The best shape of cluster for the periodic Anderson model on the dimerized zigzag ladder at n = 11/6

Spin-½ electrons move on an infinite one-dimensional lattice with sites A and B in each cell. Each site i also has a second orbital, labelled i′. Each cell's bonds, with the far end's cell offset in brackets, are of three types:
  α (strong): A–B, with t = 1
  β (weak): B–A(1), with t = 0.5
  γ (second neighbours): A–A(1), B–B(1), with t = −0.2
Each site has four bonds.

  H = −Σ_bonds t T_ij + Σ_sites [U₂ d_i′ − v T_ii′],

with T_ij = Σ_σ (c†_iσ c_jσ + h.c.), n_i = n_i↑ + n_i↓ and d_i = n_i↑ n_i↓. Here U₂ = 2 and v = 0.75. There are n = 11/6 electrons per site, or 11/3 per cell, and e is the ground-state energy per site.

Which of these clusters of four sites gives the highest lower bound on e? Sites are named by position, so B1 is site B of cell 1.
  (a) A0 B0 B1 A2
  (b) A0 B0 A1 A2
  (c) B0 A1 B1 A2
  (d) A0 B0 A1 B1

Bounds are rounded outwards (lower ones down, upper ones up). Gaps come from the printed numbers.

Averaging a ground state over the lattice's symmetries keeps its energy and gives equivalent terms equal means. All sites are equivalent. So if a cluster operator h has the same total coefficient, for each type of term, as one cell of H − μ Σ (n_i + n_i′), then 2e − (11/3)μ = ⟨h⟩, which is at least the lowest level λ of h over all sectors of particle number and Sᶻ. Each bound has its own best μ, and a cluster's means refer to a mixture of the lowest states of h with the right density. A cell has one α bond, one β bond and two γ bonds, so with the sites numbered as listed, equal weights are:
cluster | bonds | shape | weight of a bond (α, β, γ) | of a site
(a) | α 12, β 34, γ 23 | path | 1, 1, 2 | 1/2
(b) | α 12, β 23, γ 13 34 | triangle, one dangling site | 1, 1, 1 | 1/2
(c) | α 23, β 12 34, γ 13 24 | two triangles | 1, 1/2, 1 | 1/2
(d) | α 12 34, β 23, γ 13 24 | two triangles | 1/2, 1, 1 | 1/2

Upper bounds come from trial states. Uncorrelated sites, filled at random so as to minimize just the on-site terms, have energy about −1.1649. A Hartree–Fock state in a tripled cell (local spins up to 0.21 per orbital, a net spin of 0.08 per site, orbital occupations that differ by up to 0.14 on equivalent sites) gives e ≤ −1.5943. Matrix-product states of bond dimension 16, 40 and 100 give e ≤ −1.6505, −1.6569 and −1.6580. A gap is the distance from a lower bound to −1.6580, relative to the energy −1.1649 + 1.6580 = 0.4931 gained over the uncorrelated sites.

Each bound is at its best μ. N lists the particle numbers in one optimal mixture, with uncertified probabilities.
cluster | equal weights | optimized weights | gap | N | seconds
(a) | −1.9912 | −1.9506 | 59% | 7 (0.67), 8 (0.33) | 24
(b) | −1.9445 | −1.8154 | 32% | 7 (0.67), 8 (0.33) | 21
(c) | −1.8923 | −1.7367 | 16% | 7 (0.67), 8 (0.33) | 7
(d) | −1.7448 | −1.7153 | 12% | 7 (0.67), 8 (0.33) | 6

Cluster (d) is best either way. Here a cluster with more bonds always gives the better optimized bound. Reweighting helps (c) most, by 0.1556.

The weights of (a), at μ = 0.18, round to
  h = −0.36 T_11′ − 0.64 T_22′ − 0.34 T_33′ − 0.16 T_44′ − T_12 − 0.5 T_34 + 0.4 T_23 + 1.04 d_1′ + 1.62 d_2′ + 0.85 d_3′ + 0.49 d_4′ − 0.08 n_1 − 0.14 n_2 − 0.09 n_3 − 0.05 n_4 − 0.07 n_1′ − 0.15 n_2′ − 0.09 n_3′ − 0.05 n_4′.
With 0, 1, 2, … electrons the lowest levels are about 0.00, −1.42, −2.82, −3.49, −4.15, −4.39, −4.519, −4.561, −4.562, −4.30, −3.84, −3.29, −2.60, −1.69, −0.67, 0.76, 2.56. The proved minimum gives e ≥ [−4.5622 + 0.18 × 11/3]/2 = −1.9511. A separate certificate, not shown, has less rounded coefficients, and its own minimum over all particle numbers gives −1.9506.

The weights of (c), at μ = 0.31, round to
  h = −0.04(T_11′ + T_44′)/2 − 1.46(T_22′ + T_33′)/2 − T_23 − 0.5(T_12 + T_34)/2 + 0.4(T_13 + T_24)/2 + 0.12(d_1′ + d_4′)/2 + 3.88(d_2′ + d_3′)/2 − 0.02(n_1 + n_4)/2 − 0.6(n_2 + n_3)/2 − 0.01(n_1′ + n_4′)/2 − 0.61(n_2′ + n_3′)/2.
The levels are about 0.00, −1.69, −3.35, −4.03, −4.55, −4.573, −4.598, −4.610, −4.610, −4.586, −4.54, −4.47, −4.40, −3.71, −2.45, −0.54, 1.52. The proved minimum gives e ≥ [−4.6103 + 0.31 × 11/3]/2 ≥ −1.7369. A separate certificate with less rounded coefficients gives −1.7367.

For (d), at μ = 0.21, h is the sum over rows of the coefficient times the average of the operators.
operators | equal share | mean at equal shares (uncertified) | optimized coefficient, rounded
T_ii′, total −1.5:
  T_11′, T_44′ | 1/2 | 1.47 | −0.33
  T_22′, T_33′ | 1/2 | 1.15 | −1.17
d_i′, total 4:
  d_1′, d_4′ | 1/2 | 0.04 | 0.93
  d_2′, d_3′ | 1/2 | 0.03 | 3.07
n_i, total −0.42:
  n_1, n_4 | 1/2 | 1.22 | −0.1
  n_2, n_3 | 1/2 | 1.15 | −0.32
n_i′, total −0.42:
  n_1′, n_4′ | 1/2 | 0.64 | −0.06
  n_2′, n_3′ | 1/2 | 0.65 | −0.36
The terms that leave no choice add −(T_12 + T_34)/2 − 0.5 T_23 + 0.4(T_13 + T_24)/2.
The levels are about 0.00, −1.11, −2.20, −3.00, −3.78, −3.96, −4.13, −4.200, −4.202, −4.00, −3.75, −3.28, −2.79, −2.06, −0.94, 0.64, 2.32. The proved minimum gives e ≥ [−4.2016 + 0.21 × 11/3]/2 = −1.7158. A separate certificate with less rounded coefficients gives −1.7153. Equal weights let ⟨T_11′⟩ exceed ⟨T_22′⟩ by 0.32, and the optimum brings both to about 1.32.

The gap 0.0573 of (d) splits among the terms of H by the difference of their uncertified means:
term | coefficient per site | mean in the bound | in the best trial state | part of the gap
T_ii′ | −0.75 | 1.3213 | 1.3454 | −0.0181
T_ij on α bonds | −0.5 | 1.0542 | 1.0746 | −0.0102
T_ij on β bonds | −0.25 | 0.7264 | 0.5586 | 0.0420
T_ij on γ bonds | 0.2 | −0.4588 | −0.2662 | 0.0385
d_i′ | 2 | 0.0381 | 0.0406 | 0.0050
These approximate parts add up to 0.0572.

Two shapes can share H, each adding its own λ. Pairing (d) with (c) gains nothing at this precision. No other pair was tried.

Result: −1.7153 ≤ e ≤ −1.6580, a gap of 12%. The lower bound comes from the separate certificate for cluster (d). The best mean-field energy found, −1.5943, is too high by 0.0637 to 0.1210.

With U₂ set to zero, the optimized bounds become (a) −2.1270, (b) −1.9742, (c) −1.9084 and (d) −1.8798, so the lead is unchanged.